Keeping one direction of a positive remainder for a particle on the 3-sphere

(a) A particle on the unit 3-sphere has H = −∇² + V with V = 6 cos θ − cos³θ (ħ²/2m = 1), where θ is the angle from a pole. E₀ is its lowest energy. Compare V with a solvable potential, then improve that bound by the Cauchy–Schwarz inequality.
(b) As in (a), with V = 6 cos θ − 4 cos³θ.

Bounds are rounded outwards (lower ones down, upper ones up). Percentages come from the rounded numbers as printed.

(a) The ground state has no node, so work among functions of θ alone. Here ∇²ψ = ψ″ + 2ψ′ cot θ, with weight sin²θ. With c = cos θ ∈ [−1, 1], V = 6c − c³.

Without V, H₀ has the levels n(n + 2), with φ = 1 at energy e₀ = 0 and a gap Δ = 3 above it. The remainder P = V + 5 is nonnegative,
  V + 5 = −c³ + 6c + 5 = (c + 1)[(c + 1)(2 − c) + 3] ≥ 0
and dropping it gives E₀ ≥ −5.

Keep instead P ≥ |Pφ⟩⟨Pφ|/⟨P⟩ and H₀ ≥ e₀ + Δ(1 − |φ⟩⟨φ|). Their sum exceeds e₀ by at least the lower eigenvalue δ of a 2 × 2 matrix on the span of φ and Pφ, with trace Δ + ⟨P²⟩/⟨P⟩ and determinant Δ⟨P⟩. Averaging over the normalized measure, ⟨cⁿ⁺²⟩/⟨cⁿ⟩ = (n + 1)/(n + 4) and odd moments vanish, so ⟨c²⟩ = 1/4, ⟨c⁴⟩ = 1/8 and ⟨c⁶⟩ = 5/64. Then
  ⟨P⟩ = ⟨−c³ + 6c + 5⟩ = 5
  ⟨P²⟩ = ⟨c⁶ − 12c⁴ − 10c³ + 36c² + 60c + 25⟩ = 5/64 − 3/2 + 9 + 25 = 2085/64
  trace = 3 + (2085/64)/5 = 609/64 and determinant = 15
so E₀ ≥ −5 + δ = −5 + 609/128 − √((609/128)² − 15) > −3.006. From above, φ itself gives E₀ ≤ −5 + 5 = 0.

Take ψ = 1 − 2c + c², so that ψ′ = (2 − 2c) sin θ. With the same moments,
  norm = ⟨c⁴ − 4c³ + 6c² − 4c + 1⟩ = 1/8 + 3/2 + 1 = 21/8
  kinetic = ⟨−4c⁴ + 8c³ − 8c + 4⟩ = −1/2 + 4 = 7/2
  potential = ⟨−c⁷ + 4c⁶ − 20c⁴ + 35c³ − 24c² + 6c⟩ = 5/16 − 5/2 − 6 = −131/16
and E₀ ≤ (7/2 − 131/16)/(21/8) = −25/14 < −1.785.

So −3.006 ≤ E₀ ≤ −1.785, a gap of 39% of the zero-point energy (3.16). Numerically (uncertified) E₀ ≈ −1.8360. On the same scale the lower bounds −5.000 and −3.006 miss it by 100% and 37%, and the upper bounds 0.000 and −1.785 by 58% and 1.6%. The projection recovers 63% of what dropping P lost. Temple's inequality can't use this φ and this gap, because ⟨P⟩ ≥ Δ.

(b) With c = cos θ ∈ [−1, 1], V = 6c − 4c³.

Without V, H₀ has the levels n(n + 2), with φ = 1 at energy e₀ = 0 and a gap Δ = 3 above it. The remainder P = V + 17/6 is nonnegative,
  V + 17/6 = −4c³ + 6c + 17/6 = (c + 7/10)²(197/40 − 4c) + (27/40)(c + 71/90)² ≥ 0
and dropping it gives E₀ ≥ −17/6.

Averaging over the normalized measure, ⟨cⁿ⁺²⟩/⟨cⁿ⟩ = (n + 1)/(n + 4) and odd moments vanish, so ⟨c²⟩ = 1/4, ⟨c⁴⟩ = 1/8 and ⟨c⁶⟩ = 5/64. Then
  ⟨P⟩ = ⟨−4c³ + 6c + 17/6⟩ = 17/6
  ⟨P²⟩ = ⟨16c⁶ − 48c⁴ − 68c³/3 + 36c² + 34c + 289/36⟩ = 5/4 − 6 + 9 + 289/36 = 221/18
  trace = 3 + (221/18)/(17/6) = 22/3 and determinant = 17/2
so E₀ ≥ −17/6 + δ = −17/6 + 11/3 − √((11/3)² − 17/2) = 5/6 − √178/6 > −1.40. From above, φ itself gives E₀ ≤ −17/6 + 17/6 = 0.

Take ψ = 1 − c + c², so that ψ′ = (1 − 2c) sin θ. With the same moments,
  norm = ⟨c⁴ − 2c³ + 3c² − 2c + 1⟩ = 1/8 + 3/4 + 1 = 15/8
  kinetic = ⟨−4c⁴ + 4c³ + 3c² − 4c + 1⟩ = −1/2 + 3/4 + 1 = 5/4
  potential = ⟨−4c⁷ + 8c⁶ − 6c⁵ − 4c⁴ + 14c³ − 12c² + 6c⟩ = 5/8 − 1/2 − 3 = −23/8
and E₀ ≤ (5/4 − 23/8)/(15/8) = −13/15 < −0.86.

So −1.40 ≤ E₀ ≤ −0.86, a gap of 31% of the zero-point energy (1.77). Numerically (uncertified) E₀ ≈ −1.061. On the same scale the lower bounds −2.84 and −1.40 miss it by 101% and 19%, and the upper bounds 0.00 and −0.86 by 60% and 11%. The projection recovers 81% of what dropping P lost.